Lattice gas on the breathing pyrochlore lattice, with V₁, V₂ and V₄

The infinite breathing pyrochlore lattice has sites (0,0,0), (2,2,0), (2,0,2), (0,2,2), repeated with periods (5,5,0), (5,0,5) and (0,5,5), with metric R² = x² + y² + z². Each site has an occupation n = 0 or 1, and H = Σ V nᵢnⱼ, counting each pair once, with couplings labelled by symmetry class.

class | R² | example | pairs per site
1 | 8 | (0,0,0) to (2,2,0) | 3/2
2 | 18 | (−3,−3,0) to (0,0,0) | 3/2
4 | 50 | (0,0,0) to (−5,5,0) | 3

Bound the least energy per site E₀ at each density θ from 0 to 1/2, for (V₁, V₂, V₄) = (−10, 1, 1), (3, 1, 1), (4, 1, −1) and (3, −2, 1).

With spatial averages θ = ⟨n⟩ and P = ⟨nᵢnⱼ⟩, the energy per site is E = (3/2)V₁P₁ + (3/2)V₂P₂ + 3V₄P₄. An inequality that holds in every state of a small cluster can be averaged over all the cluster's symmetry images. That makes it a linear constraint on these moments in any configuration, periodic or not. Below, a, b, c, … are the values on a cluster's sites, in order, and brackets give the classes of their pairs. Coexisting domains of two structures attain the chord between their points (θ, E). Kanamori's method proves a chord to be E₀ by writing E minus the chord as a sum of nonnegative terms.

For (−10, 1, 1), E = −15P₁ + (3/2)P₂ + 3P₄. A search of periodic cells suggests these structures, with moments (θ, P₁, P₂, P₄):
I: the empty lattice; (0, 0, 0, 0); E = 0
II: particles only at (0,0,0), (2,2,0), (2,0,2), (0,2,2), with periods (10,0,0), (0,10,0), (0,0,10) (16-site cell, space group P-43m); (1/4, 1/4, 0, 0); E = −15/4
III: particles only where y ≡ 0 mod 2 (8-site cell, space group P-4m2); (1/2, 1/2, 1/6, 1/6); E = −27/4

On the pair a (0,0,0), b (2,2,0) [in class 1], L₁ = ⟨b(1−a)⟩ = θ − P₁ ≥ 0.
Chord I–II is exact, as E + 15θ = 15L₁ + (3/2)P₂ + 3P₄ ≥ 0.
On the 4-site cluster a (−5,−3,2), b (−3,−3,0), c (0,0,0), d (0,2,2) [ab, cd in class 1; bc in 2; da in 4], one of a = b, b = c, c = d, d ≠ a must fail. Their failure rates obey 2(2θ − 2P₁) + (2θ − 2P₂) + (1 − 2θ + 2P₄) ≥ 1, or L₂ = 2θ − 2P₁ − P₂ + P₄ ≥ 0.
On the regular tetrahedron a (0,−3,−3), b (−3,0,−3), c (−3,−3,0), d (0,0,0) [all pairs in class 2], the integer N = a+b+c+d has ⟨N⟩ = 4θ and ⟨N²⟩ = 4θ + 12P₂, so (N−1)(N−2) ≥ 0 gives L₃ = 1 − 4θ + 6P₂ ≥ 0.
Chord II–III is exact, as E − (−12θ − 3/4) = 9L₁ + 3L₂ + (3/4)L₃ ≥ 0.

So at chemical potential μ the ground state has θ = 1/4 for −15 < μ < −12. A linear program at fixed θ also bounds E₀, starting from the range that the one-site moment leaves each term alone (Fréchet's inequalities). The table gives its bound at the θ of II and III as larger clusters are admitted, and the worst gap there, relative to the 33/8 by which III beats a random arrangement with the same θ, which has E = −21/8.

θ | 1/4 | 1/2 | gap
each term alone (Fréchet) | −15/4 | −15/2 | 18%
plus L on ≤ 4 sites | −15/4 | −27/4 | 0

For (3, 1, 1), E = (9/2)P₁ + (3/2)P₂ + 3P₄. The candidates are:
I: θ = 0, E = 0
IV: particles only at (2,5,−3), (0,0,0), (5,−3,2), (−3,2,5), with periods (10,0,0), (0,10,0), (0,0,10) (16-site cell, space group P2₁3); (1/4, 0, 0, 0); E = 0
V: particles only at (2,0,−8), (5,2,−3), (7,−3,0), (0,0,0), (−8,2,0), (12,2,0), (5,5,0), (0,−8,2), (0,2,2), (−3,5,2), (−3,0,7), (0,0,10), with periods (5,5,10), (−5,10,5), (10,10,−10) (36-site cell, space group P3₂); (1/3, 1/18, 1/18, 0); E = 1/3
VI: particles only where 2x + y ≡ 0, 6, 7, 9 mod 10 (8-site cell, space group C222₁); (1/2, 1/6, 1/6, 1/6); E = 3/2

Chord I–IV is exact, as E = (9/2)P₁ + (3/2)P₂ + 3P₄ ≥ 0.
On the regular tetrahedron a (0,0,0), b (2,2,0), c (2,0,2), d (0,2,2) [all pairs in class 1], N = a+b+c+d has ⟨N⟩ = 4θ and ⟨N²⟩ = 4θ + 12P₁, so (N−1)(N−2) ≥ 0 gives L₄ = 1 − 4θ + 6P₁ ≥ 0.
Chord IV–V is exact, as E − (4θ − 1) = (1/4)L₃ + (3/4)L₄ + 3P₄ ≥ 0.
On (0,0,0), (−5,5,0), (−5,0,5) [all pairs in class 4], (a+b+c−1)(a+b+c−2) ≥ 0 gives L₅ = 1 − 3θ + 3P₄ ≥ 0.
Chord V–VI is exact, as E − (7θ − 2) = (1/4)L₃ + (3/4)L₄ + L₅ ≥ 0.
So θ = 1/4 for 0 < μ < 4 and θ = 1/3 for 4 < μ < 7. At θ = 1/2 the linear program's bound, with Fréchet's inequalities always kept, drops from 3/2 to 5/4 without L₃, 3/4 without L₄ and 1 without L₅. No other single L matters there.

For (4, 1, −1), E = 6P₁ + (3/2)P₂ − 3P₄. The candidates are:
I: θ = 0, E = 0
VII: particles only where x − z ≡ 3 mod 5 (4-site cell, space group R3m); (1/4, 0, 0, 1/4); E = −3/4
VIII: particles only where z ≡ 0 mod 5 (4-site cell, space group Imm2); (1/2, 1/6, 1/6, 1/2); E = −1/4

On (0,0,0), (−5,5,0) [in class 4], L₆ = ⟨b(1−a)⟩ = θ − P₄ ≥ 0.
Chord I–VII is exact, as E + 3θ = 3L₆ + 6P₁ + (3/2)P₂ ≥ 0.
Chord VII–VIII is exact, as E − (2θ − 5/4) = (1/4)L₃ + L₄ + 3L₆ ≥ 0.
So θ = 1/4 for −3 < μ < 2. At θ = 1/2 the linear program's bound drops from −1/4 to −1/2 without L₃ and −5/4 without L₄. No other single L matters there.

For (3, −2, 1), E = (9/2)P₁ − 3P₂ + 3P₄. The candidates are:
I: θ = 0, E = 0
IX: particles only at (0,−3,−3), (−3,0,−3), (−3,−3,0), (0,0,0), with periods (10,0,0), (0,10,0), (0,0,10) (16-site cell, space group P-43m); (1/4, 0, 1/4, 0); E = −3/4
X: particles only where y ≡ 0, 7 mod 10 (8-site cell, space group P-4m2); (1/2, 1/6, 1/2, 1/6); E = −1/4

On (−3,−3,0), (0,0,0) [in class 2], L₇ = ⟨a(1−b)⟩ = θ − P₂ ≥ 0.
Chord I–IX is exact, as E + 3θ = 3L₇ + (9/2)P₁ + 3P₄ ≥ 0.
On a (−3,−3,0), b (0,0,0), c (−8,2,0), d (−5,−3,2), e (−8,0,2), f (0,2,2) [ad, bf, ce in 1; ab, de in 2; ae, af, bd, cd in a further class 3, with R² = 38; ac, df in 4; bc, be, cf, ef in a further class 6, with R² = 68], N = 2a−b+c+2d−e+f has ⟨N⟩ = 4θ and ⟨N²⟩ = 12θ + 4P₁ − 8P₂ + 8P₄, so (N−1)(N−2) ≥ 0 gives L₈ = 1 + 2P₁ − 4P₂ + 4P₄ ≥ 0.
Chord IX–X is exact, as E − (2θ − 5/4) = (1/2)L₄ + (3/4)L₈ ≥ 0.
So θ = 1/4 for −3 < μ < 2. At θ = 1/2 the linear program's bound drops from −1/4 to −3/4 without L₄. No other single L matters there.

The searches whose results were kept took 0.06 s, with candidate clusters and inequalities already listed.